Delsarte–Yudin and Cohn–Woo three-point bounds for 75 particles on the sphere S¹⁴ with the image-screened repulsion 1/r − 1/√(r² + 1.44)

N = 75 classical particles lie on the unit sphere in ℝ¹⁵, and r is the chord between two. The energy E sums 1/r − 1/√(r² + 1.44) over all 2775 pairs, and E₀ is its minimum.

Bounds are rounded outwards (lower ones down, upper ones up). The percentages that pairs and triples leave or close come from the printed bounds.

Write 1/r − 1/√(r² + 1.44) as f(t), with t = x·y = 1 − r²/2. The zonal polynomials of S¹⁴ are P₁ = t, P₂ = (15t² − 1)/14, P₃ = (17t³ − 3t)/14, P₄ = (323t⁴ − 102t² + 3)/224, … By the addition theorem, each structure factor S_k = 1 + (2/75) Σ_pairs P_k(t) is a sum of squares. For h = Σ c_k P_k,
E = 2812.5 c₀ − 37.5 h(1) + Σ_pairs (f − h) + 37.5 Σ_(k≥1) c_k S_k,
so E₀ ≥ 2812.5 c₀ − 37.5 h(1) if h ≤ f and c₁, c₂, … ≥ 0.

Where should h touch f? The uniform moments are ⟨t^j⟩ = 0, 1/15, 0, 1/85, … If S₁ to S_m vanished, a particle's 74 partners would have Σ t^j = 75⟨t^j⟩ − 1 = −1, 4, −1, −2/17, … up to j = m. Rule m, the Gauss or Radau quadrature for these sums, puts w partners at each root t of a polynomial. As f's derivatives are nonnegative, its Hermite interpolant there is an h ≤ f. Each has c_k ≥ 0, and proves E₀ ≥ 37.5 Σ w f. The last column is the rule's own 1 + Σ w P_(m+1)(t), which no real configuration can make negative. All entries are calculated from the unrounded t and w.
m | polynomial | t (w) | f(t) | lower bound | S_(m+1)
1 | 74t + 1 | −0.014 (74) | 0.1653 | 458.7 | −4.3
2 | (t + 1)(73t − 3) | −1 (3.88), 0.041 (70.12) | 0.07125, 0.1764 | 474.14 | −3.5
3 | 59t² + 14t − 3 | −0.373 (21.73), 0.136 (52.27) | 0.1147, 0.1989 | 483.349 | 0.81
At m = 4 the rule needs w = −1.5 at t = −1. Rule 3 has S₅ = 1.5, S₆ = 1.1, S₇ = 0.80, S₈ = 1.0, S₉ = 1.1, and nothing negative up to k = 16, so by duality those degrees add nothing.

For an explicit h of degree 3, round the nodes to −0.35, −0.35, 0.15, 0.15 (doubled where h is tangent). Calculated unrounded and shown to 6 decimals, f's divided differences are
order 0: 0.117107, 0.117107, 0.202632, 0.202632
order 1: 0.106687, 0.17105, 0.271432
order 2: 0.128726, 0.200765
order 3: 0.144077
h = 0.117107 + 0.106687(t + 0.35) + 0.128726(t + 0.35)² + 0.144077(t + 0.35)²(t − 0.15)
= 0.167569 + 0.199316t + 0.207968t² + 0.144077t³
= 0.181434 + 0.224742 P₁ + 0.194104 P₂ + 0.118652 P₃.
Here f − h = (t + 0.35)²(t − 0.15)² f⁽⁴⁾(ξ)/24 ≥ 0, h(1) = 0.718932 and E₀ ≥ 483.32.

Could real particles follow rule 3? Call its shells A, B. The polynomials ℓ_a = Σ ℓ_ak P_k that are 1 on shell a and 0 on the others are 0.2672 − 1.9623 P₁, 0.7328 + 1.9623 P₁. Sums of their products would be uniform averages, so a pair in shell c, at t, would carry 75 Σ ℓ_ak ℓ_bk P_k(t)/n_k − ℓ_a(1)δ_bc − ℓ_b(1)δ_ac triangles with the other sides a and b, where n_k = 1, 15 counts harmonics. The table uses the unrounded t and ℓ.
ab on c | Gram determinant | count
AA on A | 0.477 | 1.554
AB on A | 0.741 | 19.18
BB on A | 0.81 | 33.086
AA on B | 0.741 | 7.976
AB on B | 0.81 | 13.758
BB on B | 0.949 | 37.508
The counts aren't all integers. About one particle, each of its B partners would see others at azimuthal cosines −0.399 (×13.758), 0.12 (×37.508), so (from the unrounded values) their structure factors on S¹³ would start 0, 0, 0.23, 0.97, 1.42, 0.99.

For three distinct particles x, y, z let u = x·y, v = x·z, p = y·z − uv and q = (1 − u²)(1 − v²). The zonal polynomials of the azimuths about x become Q₀ = 1, Q₁ = p, Q₂ = (14p² − q)/13, Q₃ = (16p³ − 3pq)/13, Q₄ = (96p⁴ − 32p²q + q²)/65, Q₅ = (24p⁵ − 12p³q + pq²)/13, … Averaged over triples, M_k[i, j] = 73⟨u^i v^j Q_k⟩ + ⟨u^(i+j) (1 − u²)^k⟩ is positive semidefinite, by the same addition theorem, and the Gram determinant requires q ≥ p². A semidefinite program adds this up to total degree D, and interval arithmetic verifies its bound.
D | moments | nearest shells t (w) with w > 0.06, uncertified | lower bound | seconds
6 | 22 | −0.37 (21.7), 0.14 (52.3) | no gain | 0.2
8 | 40 | −0.37 (21.7), 0.14 (52.3) | no gain | 0.3
10 | 66 | −0.37 (21.7), 0.14 (52.3) | no gain | 0.4
12 | 101 | −0.37 (21.7), 0.14 (52.3) | no gain | 0.99

The best of 589 numerical descents has, numerically, 15 kinds of site, with t from −0.718 to 0.358. Its verified energy gives 483.349 ≤ E₀ ≤ 483.756. Random positions average 510.19, so the correlation energy (the amount that the upper bound saves) is 26.43. Pairs alone leave 1.5% of the correlation energy. Triples close 0% of that at D = 6, 0% at D = 8, 0% at D = 10 and 0% at D = 12, leaving 1.5%.